Lehmann's bounds on two ³E′ levels of two electrons on six charges 3/4 (triangle with its midpoints, R = 2.5 bohr)

Two electrons move in the continuum around fixed point charges: X(1), X(2) and X(3) form an equilateral triangle of side 2R, and X(4), X(5) and X(6) are the midpoints of the sides opposite them, in that order, where R = 2.5. In atomic units Ĥ = h₁ + h₂ + 1/r₁₂, with h = −∇²/2 − (3/4)/r_X(1) − (3/4)/r_X(2) − (3/4)/r_X(3) − (3/4)/r_X(4) − (3/4)/r_X(5) − (3/4)/r_X(6). Energies omit the Coulomb energy among the centres, 9·(9/16)/2.5 + 3·(9/16)/4.33 + 3·(9/16)/5 ≈ 2.752. The point group is D3h, with X(1) at (2.89, 0, 0) and X(4) at (−1.44, 0, 0) and the others placed by symmetry. In the sector ³E′ (transforming like x), the levels are E₀ ≤ E₁ ≤ …, with each multiplet counted once. Enclose the lowest few together.

Energy bounds are rounded outwards (lower ones and ρ down, upper ones up), and certified gaps are rounded up. The height above E₀ and its percentage come from the printed bounds.

The states of h below −0.468 are counted by the eigenvalues above 1 of its Birman–Schwinger kernel. Expanding that in 1224 Sturmians, with a bound on the rest, shows that eigenvalue number 29 is at most 0.978, so there are only 28: 6×a₁′ + 6×e′ + 3×a₂″ + 3×e″ + a₂′. Gaussian orbitals |i⟩ approximate those, and 2×a₁′ + e′ + e″ more allow for correlation. Bounds on their residuals prove h ≥ Σ eᵢ|i⟩⟨i| − 0.468(1 − P), where P projects on all 34. These are the main ones used below, with their radius about the centre of charge, their mean inverse distance from each kind of centre (which shows where they sit) and their e:

orbital | √⟨r²⟩ | ⟨1/r_X(1)⟩ | ⟨1/r_X(4)⟩ | e
1a₁′ | 1.86 | 0.36 | 0.62 | −1.7985
1e′ | 2.49 | 0.40 | 0.51 | −1.4434
2a₁′ | 3.27 | 0.42 | 0.38 | −1.1005
2e′ | 3.0 | 0.40 | 0.44 | −1.0907
3e′ | 4.4 | 0.26 | 0.31 | −0.7771
4e′ | 5.5 | 0.23 | 0.23 | −0.5927
5e′ | 4.9 | 0.23 | 0.25 | −0.5795

Without repulsion a configuration has its bare energy, the sum of its e. A state with an electron outside P is only known to lie above −1.7985 − 0.468 = −2.2665, a ceiling on every bound from these orbitals. Bazley's projection restores part of the repulsion: by Cauchy–Schwarz, 1/r₁₂ is at least the operator that is (Q r₁₂ Q)⁻¹ on a set Q of configurations and 0 elsewhere, so that replacement lowers every level.

Alone in Q, a configuration is lifted by 1/⟨r₁₂⟩, which is less than its true ⟨1/r₁₂⟩, while the others stay at their bare energies. The lowest few are:

sector | configuration | bare | ⟨r₁₂⟩ | bare + 1/⟨r₁₂⟩ | ⟨1/r₁₂⟩
³E′ | 1a₁′ 1e′ | −1.7985 − 1.4434 = −3.2419 | 3.338 | −2.94 | 0.341
³E′ | 1a₁′ 2e′ | −1.7985 − 1.0907 = −2.8892 | 3.354 | −2.59 | 0.343
³E′ | 1a₁′ 3e′ | −1.7985 − 0.7771 = −2.5756 | 4.427 | −2.35 | 0.271
³E′ | 1e′ 2a₁′ | −1.4434 − 1.1005 = −2.5439 | 4.088 | −2.30 | 0.301
³E′ | 1e′ 2e′ | −1.4434 − 1.0907 = −2.5341 | 3.659 | −2.26 | 0.324
³E′ | 1a₁′ 4e′ | −1.7985 − 0.5927 = −2.3912 | 5.502 | −2.21 | 0.215
³E′ | 1a₁′ 5e′ | −1.7985 − 0.5795 = −2.3780 | 4.905 | −2.17 | 0.241

That projection supplies a ρ ≤ Eₙ. Take the lowest n Ritz functions ψ of K correlated Gaussians, with upper bounds λ and residuals r = (Ĥ − λ)ψ. If their matrix of (Ĥ − x)(Ĥ − ρ) has k negative eigenvalues, then at least k levels lie between x and ρ, so Eₙ₋ₖ > x. That is Lehmann's bound. Even with half its kinetic energy, h is certified to stay above −2.2. So with T the electrons' kinetic energy and any s > 0, Ĥ + c ≥ (T + s)/2 for c = 4.4 + s/2. Dividing the product by Ĥ + c gives a weighted bound, in which (ρ + c)μ takes the place of ‖r‖² when x is near λ, for a certified μ ≥ 2⟨r|(T + s)⁻¹|r⟩. For comparison, "one by one" estimates the gap from applying that to single functions from the top down, each taking as its ρ the better of the result for the level above and Bazley's bound on it.

³E′ has 8·7 (a₁′⊗e′) + 7·6/2 (e′⊗e′) + 7·1 (e′⊗a₂′) + 3·4 (a₂″⊗e″) + 4·3/2 (e″⊗e″) = 102 configurations. With Q made from the lowest orbitals:

orbitals | size of Q | E₀ ≥ | E₁ ≥ | E₂ ≥
3 | 1 | −2.9424 | −2.8892 | −2.5756
5 | 2 | −2.9356 | −2.8892 | −2.5756
9 | 6 | −2.9314 | −2.5869 | −2.5756
13 | 16 | −2.9276 | −2.5832 | −2.3912
18 | 32 | −2.9264 | −2.5788 | −2.3780
28 | 69 | −2.9254 | −2.5769 | −2.3386
31 | 89 | −2.9238 | −2.5747 | −2.3359
34 | 102 | −2.9235 | −2.5746 | −2.3356

Take n = 2, ρ = −2.336, s = 1 and c = 4.9. In brackets is each Ritz value's gap to its weighted lower bound, with both rounded outwards:

K | λ₀ | λ₁ | seconds
4 | −2.877 (0.422) | −2.504 (0.627) | 0.5
8 | −2.903 (0.130) | −2.536 (0.443) | 1.0
16 | −2.913 (0.050) | −2.554 (0.186) | 2.4
32 | −2.9172 (0.0147) | −2.561 (0.060) | 8.4
64 | −2.9184 (0.0036) | −2.563 (0.016) | 27
128 | −2.91875 (0.00060) | −2.5643 (0.0025) | 100

At K = 128, the certified gaps compare with the estimates from the matrix's diagonal alone:

level | ‖r‖²/(ρ − λ) | unweighted gap | μ(ρ + c)/(ρ − λ) | weighted gap | one by one
E₀ | 0.0268/0.58275 ≈ 0.046 | 0.047 | 0.000132·2.564/0.58275 ≈ 0.00058 | 0.00060 | 0.00087
E₁ | 0.0321/0.2283 ≈ 0.14 | 0.15 | 0.000216·2.564/0.2283 ≈ 0.0024 | 0.0025 | 0.0024

level | leading configurations (uncertified) | best enclosure | height above E₀
E₀ | 1a₁′ 1e′ 97% | [−2.91935, −2.91875] | —
E₁ | 1a₁′ 2e′ 96% | [−2.5668, −2.5643] | [0.35195, 0.35505] (±0.44%)